Sturmian bounds for H₁₀⁹⁺ as a pentagon with spokes

Nuclei 1–5 (charge 1) are at height z = 0, 1.02 from the z axis, at azimuths 0°, 72°, …, 288°; nuclei 6–10 (charge 1) are at height z = 0, 2.22 from the z axis, at azimuths 0°, 72°, …, 288°. They are held fixed. An electron in ℝ³, at distances r₁, …, r₁₀ from them, has H = −½Δ − 1/r₁ − … − 1/r₁₀ in atomic units. We enclose its ground energy E.

Bounds are rounded outwards (lower ones down, upper ones up), and the ratios Mv/v up for E's lower bound and down for its upper one. Gaps and percentages of −E come from the printed bounds.

The point group D₅h makes the sites within {1–5} and {6–10} equivalent. The table gives the distances Rᵢⱼ, the potential of the other charges Zⱼ, and ⟨H⟩ (rounded up) in each nucleus's own 1s orbital. Distances, overlaps and matrices are shown rounded, but used unrounded.
site | to 1–5 | to 6–10 | Σ Zⱼ/Rᵢⱼ | 1s energy
1 | 1.20 (×2), 1.94 (×2) | 1.2, 2.14 (×2), 3.10 (×2) | 5.11 | −5.00
6 | 1.2, 2.14 (×2), 3.10 (×2) | 2.61 (×2), 4.22 (×2) | 3.65 | −3.92
Site 1 gives E ≤ −5.00, and merging all 10 units of charge gives E ≥ −50.

In the inner product of −½Δ + k²/2, k/rᵢ = Σₙ Pᵢₙ/n, where Pᵢₙ projects on the n² Sturmians of shell n about site i (hydrogen orbitals, all with exponent k). So H ≥ −k²/2 exactly when K = Σ ZᵢPᵢₙ/n is at most k (Birman–Schwinger). Past shell N, replacing 1/n by 1/(N+1) raises K and gives a lower bound on E, while replacing it by 0 gives an upper bound. As Σₙ Pᵢₙ = 1, either leaves a finite matrix.

For N = 1, K ≤ 5 + ½Σ ZᵢPᵢ₁, and that sum's nonzero eigenvalues are those of Mᵢⱼ = S(Rᵢⱼ)Zⱼ, with the overlap S(R) = (1+kR)e^(−kR). For a positive v, the top one lies between the least and greatest (Mv)ᵢ/vᵢ (Collatz–Wielandt). At k = 5.6, S(1.20) = 0.0094, S(1.2) = 0.0093 and the rest are under 0.0005. With v = 1 the greatest ratio is 1.029. So K ≤ 5 + 1.029/2 ≤ 5.6, and E ≥ −15.68.
For the upper bound, K ≥ Σ ZᵢPᵢ₁. At k = 2, S(1.20) = 0.309, S(1.2) = 0.308, S(1.94) = 0.101, S(2.14) = 0.073, S(2.61) = 0.034, S(3.10) = 0.015 and S(4.22) = 0.0020. Here are M, with its columns summed over equivalent sites, and a v:
M | 1–5 | 6–10 | v | Mv/v
1 | 1.819 | 0.484 | 2 | 2.061
6 | 0.484 | 1.071 | 1 | 2.039
So K reaches 2.039 ≥ 2, and E ≤ −2.

For N = 2, K ≤ 10/3 + Σ Zᵢ(2Pᵢ₁/3 + Pᵢ₂/6). The ground state is positive, hence symmetric, which leaves 6 functions: the 1s, the 2s and the 2p that points away from the centroid, each summed over equivalent sites and divided by the root of their number. With w = kR, overlaps along a bond are e^(−w) times −2w²/3 (1s, 2s), 1+w−2w²/3+w³/3 (2s, 2s), 2w(1+w)/3 (1s, facing 2p), w(1+w−w²)/3 (2s, facing 2p), 1+w−w³/3 (parallel 2pσ) and 1+w+w²/3 (2pπ). At k = 4.15, let G be the Gram matrix, and d be 4.15 − 10/3 divided by 2Zᵢ/3 or Zᵢ/6. Then G ≤ diag(d) proves K ≤ k.
G | 1s on 1–5 | 2s on 1–5 | 2p on 1–5 | 1s on 6–10 | 2s on 6–10 | 2p on 6–10 | d
1s on 1–5 | 1.088 | −0.255 | −0.190 | 0.044 | −0.129 | −0.152 | 1.225
2s on 1–5 | −0.255 | 1.511 | 0.343 | −0.129 | 0.267 | 0.269 | 4.9
2p on 1–5 | −0.190 | 0.343 | 1.393 | 0.133 | −0.203 | −0.225 | 4.9
1s on 6–10 | 0.044 | −0.129 | 0.133 | 1.000 | −0.003 | −0.002 | 1.225
2s on 6–10 | −0.129 | 0.267 | −0.203 | −0.003 | 1.014 | 0.009 | 4.9
2p on 6–10 | −0.152 | 0.269 | −0.225 | −0.002 | 0.009 | 1.007 | 4.9
diag(d) − G has the positive pivots 0.137, 2.91, 3.07, 0.195, 3.64 and 3.55, so E ≥ −8.61125.

More shells, with k tuned, give these bounds in interval arithmetic. Only functions invariant under D₅h are needed, as the ground state is positive.
N | functions | tail 10/(N+1) | lower | upper | gap/(−E) | time
1 | 2 | 5 | −15.2 | −2.0 | 224% | 20 ms
2 | 6 | 10/3 | −8.44 | −3.20 | 89% | 10 ms
3 | 14 | 5/2 | −6.61 | −4.24 | 40% | 10 ms
4 | 26 | 2 | −6.12 | −4.99 | 19% | 10 ms
6 | 68 | 10/7 | −5.93 | −5.74 | 3.2% | 20 ms
8 | 140 | 10/9 | −5.903 | −5.865 | 0.65% | 30 ms
12 | 406 | 10/13 | −5.8954 | −5.8869 | 0.14% | 0.1 s
16 | 888 | 10/17 | −5.8938 | −5.8901 | 0.063% | 0.8 s
20 | 1650 | 10/21 | −5.8932 | −5.8912 | 0.034% | 3.4 s
From N = 12 to 20 the gap falls like N^−2.8. The upper bound passes site 1's −5.00 by N = 6. An uncertified Ritz calculation in 466 Gaussians gives −5.8924.

A cut only misprices the weight beyond it. Here, uncertified, are the N = 20 trial state's weights ⟨Pᵢₙ⟩ in percent, the Gaussians' ⟨1/rᵢ⟩ = −∂E/∂Zᵢ, and the same derivative of the N = 2 lower bound.
site | n=1 | 2 | 3 | 4 | 5 | 6 | 7 | n>7 | ⟨1/rᵢ⟩ | at N=2
1 | 15.7 | 27.4 | 29.5 | 18.6 | 6.1 | 1.4 | 0.4 | 0.9 | 0.919 | 1.71
6 | 0.7 | 3.8 | 13.2 | 24.9 | 26.7 | 17.6 | 7.6 | 5.5 | 0.467 | 1.27
So ⟨−½Δ⟩ ≈ −5.892 + 5×0.919 + 5×0.467 ≈ 1.0. Cutting only some sites from 16 shells to 2 drops the lower bound from −5.894 to −7.368 for {6–10} (25% of −E) and −6.289 for {1–5} (6.7%).

Changing the charge of {1–5}, at N = 16:
charge | E
0.25 | [−2.7838, −2.7820]
0.5 | [−3.7251, −3.7236]
0.75 | [−4.7731, −4.7710]
1 | [−5.8938, −5.8901]
1.25 | [−7.0661, −7.0599]
1.5 | [−8.2788, −8.2689]
E is concave in it, with slope −5⟨1/r₁⟩. So the chords from 1 to 0.75 and 1.25 prove 0.89 ≤ ⟨1/r₁⟩ ≤ 0.941.